A particle in a convex hexagon

The vertices are A(3, 0), B(8, 5), C(6, 7), D(3, 7), E(0, 5) and F(0, 1). Bound the lowest eigenvalue λ of the continuum −∇² with hard walls.

Bounds are rounded outwards (lower ones down, upper ones up), and mean energies are rounded up. Gaps and errors come from the printed bounds.

Each side has a linear function d that vanishes on it, and a point's distance from it is d/|∇d|.

side | function | length | value at (3, 4) | length/distance
AB | d₁ = y + 3 − x | 5√2 | 4 | 5/2
BC | d₂ = 13 − x − y | 2√2 | 6 | 2/3
CD | d₃ = 7 − y | 3 | 3 | 1
DE | d₄ = 2x + 15 − 3y | √13 | 9 | 13/9
EF | d₅ = x | 4 | 3 | 4/3
FA | d₆ = x + 3y − 3 | √10 | 12 | 5/6

The area is S = 37, the perimeter P = 23.667, and the last column adds up to Q = 7.7778. As 3d₁ + d₄ + d₅ = 24, the inradius is R ≤ 24/(3√2 + √13 + 1) ≤ 2.713. With j = 2.4048255… the first zero of J₀, the classical inequalities for convex regions give:

name | inequality | bound
Hersch | λ ≥ (π/2R)² | 0.3352
Makai | λ ≥ (πP/4S)² | 0.2523
Faber–Krahn | λ ≥ πj²/S | 0.4910
Pólya–Szegő | λ ≤ j²Q/2S | 0.6079
Pólya | λ ≤ (πP/2S)² | 1.010

Next, |∇ψ|² = (1/13)(2∂xψ + 3∂yψ)² + (1/13)(3∂xψ − 2∂yψ)². The longest chords in these directions are (24/11)×(2, 3) (between C and (18/11, 5/11)) and (8/5)×(3, −2) (between E and (24/5, 9/5)). On a chord t×v, the squared derivative along v costs at least π²/t², so λ ≥ π²(121/7488 + 25/832) ≥ 0.4560.

Barta's bound is the infimum of −∇²φ/φ for a positive φ. With φ = d₁^0.75 d₂^0.7 d₃^0.3 d₄^0.45 d₅^0.7 d₆^0.45 that ratio is

0.375/d₁² + 0.42/d₂² + 0.21/d₃² + 3.2175/d₄² + 0.21/d₅² + 2.475/d₆² + 0.45/(d₁d₃) + 3.375/(d₁d₄) + 1.05/(d₁d₅) − 1.35/(d₁d₆) − 0.42/(d₂d₃) − 0.63/(d₂d₄) + 0.98/(d₂d₅) + 2.52/(d₂d₆) − 0.81/(d₃d₄) + 0.81/(d₃d₆) − 1.26/(d₄d₅) + 2.835/(d₄d₆) − 0.63/(d₅d₆).

Exact Bernstein coefficients on 15 triangles show it to be at least 0.336. At (3.1, 4.2), where d = (4.1, 5.7, 2.8, 8.6, 3.1, 12.7), it is 0.3373. This bound is below Faber–Krahn's.

Crouzeix–Raviart elements prove λ₂ ≥ 1.10, so Temple's bound is mean − variance/(1.10 − mean). The trial states are d₁d₂d₃d₄d₅d₆ times a polynomial. The mean energy and variance below belong to the polynomial that is best for Temple, and Rayleigh's upper bound has its own.

degree | terms | mean | variance | Temple | Rayleigh | gap/Rayleigh | time
0 | 1 | 0.6580 | 0.21285 | 0.1764 | 0.6580 | 73% | 7 ms
1 | 3 | 0.6196 | 0.0879 | 0.4366 | 0.5818 | 25% | 8 ms
2 | 6 | 0.6153 | 0.0835 | 0.4430 | 0.5638 | 21% | 10 ms
4 | 15 | 0.6219 | 0.06642 | 0.4829 | 0.5560 | 13% | 20 ms
6 | 28 | 0.6324 | 0.0585 | 0.5072 | 0.5544 | 8.5% | 30 ms
8 | 45 | 0.6396 | 0.0559 | 0.5181 | 0.55382 | 6.4% | 50 ms

Lehmann–Goerisch with 631 quintic finite-element functions gives 0.5534003 ≤ λ ≤ 0.5534010. Measured from the latter, Temple's error at degree 8 is about 84 times Rayleigh's. At D, with 146.3°, ψ grows as r^1.23, but these polynomials as r².